A one-particle bond with moving nuclei: masses 12, 12 and 1 and charges 1/2, 1/2 and −1

In the 3D continuum (ħ = 1), three particles with masses 12, 12 and 1 and charges 1/2, 1/2 and −1 have
H = p₁²/24 + p₂²/24 + p₃²/2 + 1/(4r₁₂) − 1/(2r₁₃) − 1/(2r₂₃).
E is the bottom of the spectrum at zero total momentum, with no exchange symmetry imposed.

Final and intermediate bounds are rounded outwards (lower ones down, upper ones up) unless uncertified, with their coefficients and those of P rounded in the safe direction. The gap comes from the printed bounds.

1. Trial states. Any state's mean energy bounds E from above. With R = r₁₂, take ψ² = Rⁿ exp(−r₁₃ − r₂₃ − (b − 1)R). Integrating out particle 3 leaves R the weight (3 + 3R + R²)Rⁿ⁺²e^(−bR), and a factor 1/r₁₃ replaces the bracket by 3 + 3R. Below, the integrals are in units of n!/bⁿ⁺¹. By parts, ψ = e^(−F) has ⟨pᵢ²⟩ = ⟨∇ᵢ²F⟩/2. With ⟨1/r₂₃⟩ = ⟨1/r₁₃⟩, that gives ⟨p₃²⟩ = ⟨1/r₁₃⟩ and ⟨p₁²⟩ = ⟨p₂²⟩ = ⟨2/r₁₃ + 2(b − 1)/R − n/R²⟩/4. The kinetic energy is T = (13/24)⟨1/r₁₃⟩ + (2(b − 1)⟨1/R⟩ − n⟨1/R²⟩)/48, and the net attraction is V = ⟨1/r₁₃⟩ − (1/4)⟨1/R⟩. The best dilation gives −V²/(4T). A scan up to n = 24 suggests the last of these:
n = 0, b = 1.54: the norm is 6/1.54² + 18/1.54³ + 24/1.54⁴ ≈ 11.7254, and ⟨1/r₁₃⟩ ≈ (6/1.54² + 18/1.54³)/11.7254 ≈ 0.63609 and ⟨1/R⟩ ≈ (3/1.54 + 6/1.54² + 6/1.54³)/11.7254 ≈ 0.52201.
So T ≤ 0.35630, V ≥ 0.50558 and E ≤ −0.50558²/(4·0.35630) ≤ −0.17935.
n = 1, b = 2.1: the norm is 18/2.1² + 72/2.1³ + 120/2.1⁴ ≈ 18.02644, and ⟨1/r₁₃⟩ ≈ (18/2.1² + 72/2.1³)/18.02644 ≈ 0.657710, ⟨1/R⟩ ≈ (6/2.1 + 18/2.1² + 24/2.1³)/18.02644 ≈ 0.528684 and ⟨1/R²⟩ ≈ (3 + 6/2.1 + 6/2.1²)/18.02644 ≈ 0.400394.
So T ≤ 0.37215, V ≥ 0.52553 and E ≤ −0.52553²/(4·0.37215) ≤ −0.18553.
n = 3, b = 3: the norm is 60/3² + 360/3³ + 840/3⁴ ≈ 30.37037, and ⟨1/r₁₃⟩ ≈ (60/3² + 360/3³)/30.37037 ≈ 0.658537, ⟨1/R⟩ ≈ (12/3 + 60/3² + 120/3³)/30.37037 ≈ 0.497561 and ⟨1/R²⟩ ≈ (3 + 12/3 + 20/3²)/30.37037 ≈ 0.303659.
So T ≤ 0.37920, V ≥ 0.53414 and E ≤ −0.53414²/(4·0.37920) ≤ −0.18809.

2. Fixed nuclei, from below. Dropping p₁² and p₂² can only lower E (Brattsev and Epstein). With r₁ and r₂ for r₁₃ and r₂₃, in units of length 2, E is at least 1/4 times the least value of ε + 0.5/R, where ε is the lowest level of h = −∇²/2 − 1/r₁ − 1/r₂ with centres R apart. Put ξ = (r₁ + r₂)/R, η = (r₂ − r₁)/R, x = η² and ψ = (ξ + c)^σ·e^(−pξ)P(x), with σ = 2R/(2p) − 1. Then hψ/ψ + 2p²/R² = (GP/P − f)/(2r₁r₂), where y = 1/(ξ + c),
f = σ[2pc + σ + 1 − 2(p(c² − 1) + cσ)y + (σ − 1)(c² − 1)y²] and GP = (1 − x)(p²P − 2P′ − 4xP″) + 4xP′.
By Barta's inequality, P > 0 and GP ≥ P·max f prove that h is at least −2p²/R². P comes from the power series, and a polynomial is nonnegative on [0, 1] if its coefficients' running sums are.
R = 0.78, p = 0.692: σ = 1.56/1.384 − 1 ≈ 0.12717, and c = 0.93 gives f ≤ 0.3071 − 0.0063y + 0.0150y² ≤ 0.3079 for 0 < y ≤ 1/1.93. P = 1 + 0.085x has GP − 0.3079P = 0.000964 + 0.04566794x − 0.04070344x² ≥ 0. So R²ε ≥ −0.957728.
R = 1.6, p = 1.25: σ = 3.2/2.5 − 1 = 0.28, and c = 0.9 gives f ≤ 0.989 − 0.008y + 0.039y² ≤ 0.996 for 0 < y ≤ 1/1.9. P = 1 + 0.283x + 0.024x² has GP − 0.996P = 0.0005 + 0.0078195x + 0.0514085x² − 0.0375x³ ≥ 0. So R²ε ≥ −3.125.
R = 2.4, p = 1.72: σ = 4.8/3.44 − 1 ≈ 0.39535, and c = 0.9 gives f ≤ 1.776 − 0.022y + 0.046y² ≤ 1.778 for 0 < y ≤ 1/1.9. P = 1 + 0.59x + 0.1x² has GP − 1.778P = 0.0004 + 0.078036x + 0.372584x² − 0.29584x³ ≥ 0. So R²ε ≥ −5.9168.

3. Between those distances. R²ε is concave, since in units of R the operator R²h is linear in R. So it lies above its chords, and for U = ε + 0.5/R:
R ≤ 0.50: the united atom gives R²ε ≥ −2R², and U ≥ −1.
0.50 to 0.78: R²ε ≥ 0.317 − 1.635R, so U ≥ 0.317/R² − 1.135/R ≥ −1.016, with the minimum at R ≈ 0.559.
0.78 to 1.6: R²ε ≥ 1.104 − 2.644R, so U ≥ 1.104/R² − 2.144/R ≥ −1.041, with the minimum at R ≈ 1.03.
1.6 to 2.4: R²ε ≥ 2.459 − 3.490R, so U ≥ 2.459/R² − 2.99/R ≥ −0.909, with the minimum at R ≈ 1.64.
R ≥ 2.4: ε rises with R (Lieb and Simon), so U ≥ −5.9168/2.4² ≥ −1.028.
So E ≥ −(1/4)·1.041 = −0.26025.

Result: −0.26025 ≤ E ≤ −0.18809. The gap is 38.4% of the trial state's total binding, 0.18809. The continuum starts with the atom of particles 1 and 3, at −(12/13)·(1/2)²/2 = −3/26. So the system is bound by at least 0.07270, against 0.06396 from n = 0. The exact fixed-nucleus curve, which guided each R and p, would give −0.238 as the lower bound (uncertified).